A donor in an oblate valley

The masses along x, y and z are 1, 1 and 0.5. In effective atomic units H = ½p_x² + ½p_y² + p_z² − 1/r. Enclose E, the third level with L_z = m = 0 and even parity under z → −z, in the 3D continuum.

Bounds are rounded outwards (lower ones down, upper ones up). Gaps and percentages come from the printed numbers.

Lowering every inverse mass to 1 leaves a Coulomb level with n = 3, so E ≥ −1/(2·1·3²) ≥ −0.05556.

To prove E ≥ ε, show that H − ε has at most two negative eigenvalues. For a share t of the kinetic energy, write H − ε = [t(p² + λ²)/2 − 1/r] + W. The bracket is diagonal in the Sturmians, which are Coulomb functions with the common exponent λ and ⟨1/r⟩ = 1. Its entries are tλn − 1, with n = radial nodes + ℓ + 1, so only the first few are negative. W is a sum of squares ‖Xψ‖². Projecting each Xψ on a few Sturmians can only lower it, and leaves a finite matrix (Bazley–Fox).

Take t = 1, λ = 0.32 and ε = −0.05121, so that W = 0.5p_z² + 0.00001. Drop the last term, which is positive. Let c₁ to c₁₂ be ψ's coefficients on (nℓ) = 1s, 2s, 3s, 3d, 4s, 4d, 5s, 5d, 5g, 6s, 6d, 6g. The bracket is nonnegative on all others, and on these it gives
  −0.68c₁² − 0.36c₂² − 0.04c₃² − 0.04c₄² + 0.28c₅² + 0.28c₆² + 0.6c₇² + 0.6c₈² + 0.6c₉² + 0.92c₁₀² + 0.92c₁₁² + 0.92c₁₂².
Projected on n ≤ 5, the term in p_z² adds
  0.05181(c₁ + (31√2/68)c₂ − (3√3/34)c₃ − (21√6/34)c₄ − (4/17)c₅ − (14/17)c₆ − (5√5/34)c₇ − (5√14/34)c₈ − (5√6/68)c₁₀ − (√21/17)c₁₁)²
  + 0.07294(c₂ + (25√6/93)c₃ + (10√3/93)c₄ − (8√2/31)c₅ − (28√2/31)c₆ − (5√10/31)c₇ − (10√7/31)c₈ − (5√3/31)c₁₀ − (2√42/31)c₁₁)²
  + 0.08602(c₃ + (√2/5)c₄ + (3√3/10)c₅ + (3√3/25)c₆ − (√15/5)c₇ − (√42/5)c₈ − (3√2/10)c₁₀ − (6√7/25)c₁₁)²
  + 0.1200(c₄ + (2√6/15)c₆ − (√21/21)c₈ − (8√105/63)c₉ − (√14/35)c₁₁ − (4√42/63)c₁₂)²
  + 0.08000(c₅ + (2/5)c₆ − (√6/3)c₁₀ − (4√21/15)c₁₁)²
  + 0.1152(c₆ − (√21/14)c₁₁ − (10√7/21)c₁₂)².
The sum has the diagonal −0.628, −0.266, 0.0789, 0.208, 0.396, 0.579, 0.676, 0.819, 0.803, 0.996, 1.10, 1.12. Eliminating c₁₂ down to c₁ gives the pivots 1.12, 1.10, 0.984, 0.799, 0.804, 0.654, 0.543, 0.367, 0.164, 0.029, −0.327, −0.665. With only two negative pivots, E ≥ −0.05121.

Now every square is projected on n ≤ N + 1 and ℓ ≤ max ℓ + 1. The upper bound is Rayleigh–Ritz's on n ≤ N, with its own λ, and both are checked in interval arithmetic.
N | max ℓ | functions | λ | t | lower | upper | gap/binding | seconds, given λ
3 | 2 | 4 | 0.3 | 0.99997 | −0.0506 | −0.0428 | 0.17 | 0.09
5 | 4 | 9 | 0.3 | 0.99997 | −0.0477 | −0.04507 | 0.058 | 0.09
7 | 6 | 16 | 0.3 | 0.99997 | −0.04658 | −0.04559 | 0.022 | 0.1
10 | 9 | 30 | 0.3 | 0.99997 | −0.04606 | −0.045687 | 0.0082 | 0.1
14 | 10 | 54 | 0.3 | 0.99997 | −0.04586 | −0.045707 | 0.0033 | 0.1
20 | 12 | 98 | 0.3 | 0.99997 | −0.045763 | −0.0457108 | 0.0011 | 0.1
28 | 15 | 168 | 0.3 | 0.99997 | −0.045732 | −0.0457115 | 4.5e-4 | 0.2
40 | 19 | 310 | 0.3 | 0.99997 | −0.0457188 | −0.0457116 | 1.6e-4 | 0.3
56 | 24 | 572 | 0.3 | 0.99997 | −0.0457144 | −0.0457117 | 5.9e-5 | 1
The binding energy obeys 0.0457117 ≤ −E ≤ 0.0457144, and relative gaps use its lower end. The earlier lower bounds fall short of the best upper one by 22% (heaviest mass) and 12% (the worked projection).

At N = 40 and ε = −0.0457188, W = 0.000015(p_x² + p_y²) + 0.500015p_z² + 0.00072015. Without the term in p_x² + p_y², the bound is −0.0457198; without p_z², the bound is −0.0556.

Keeping only the lowest angular momenta, at N = 40 and the same λ, with t searched afresh:
max ℓ | its weight in ψ at N = 56 (uncertified) | lower | upper
0 | 0.83303 | −0.0546 | −0.0416
2 | 0.16095 | −0.045807 | −0.04537
4 | 0.00587 | −0.0457212 | −0.045698
6 | 1.4e-4 | −0.0457188 | −0.0457113
8 | 2.9e-6 | −0.0457188 | −0.0457116

The best Ritz function's moments (uncertified) are ⟨1/r⟩ ≈ 0.0914, ⟨x² + y²⟩ ≈ 221, ⟨z²⟩ ≈ 65.7, ⟨p_x² + p_y²⟩ ≈ 0.0664 and ⟨p_z²⟩ ≈ 0.0125.

Other levels, bounded the same way:
sector | level | lower | upper | level − E ≥ | ≤
m = 0, odd in z | 1 | −0.080815 | −0.080808 | −0.035104 | −0.035093
m = 1, even in z | 1 | −0.107280 | −0.107279 | −0.061569 | −0.061564
m = 1, odd in z | 1 | −0.040325 | −0.040323 | 0.005386 | 0.005392
m = 0, even in z | 1 | −0.390903 | −0.390879 | −0.345192 | −0.345164

Varying the mass along z:
mass along z | binding at least | at most
0.15 | 0.032545 | 0.032549
0.35 | 0.041450 | 0.041457
0.5 | 0.045711 | 0.045715
0.7 | 0.050163 | 0.050167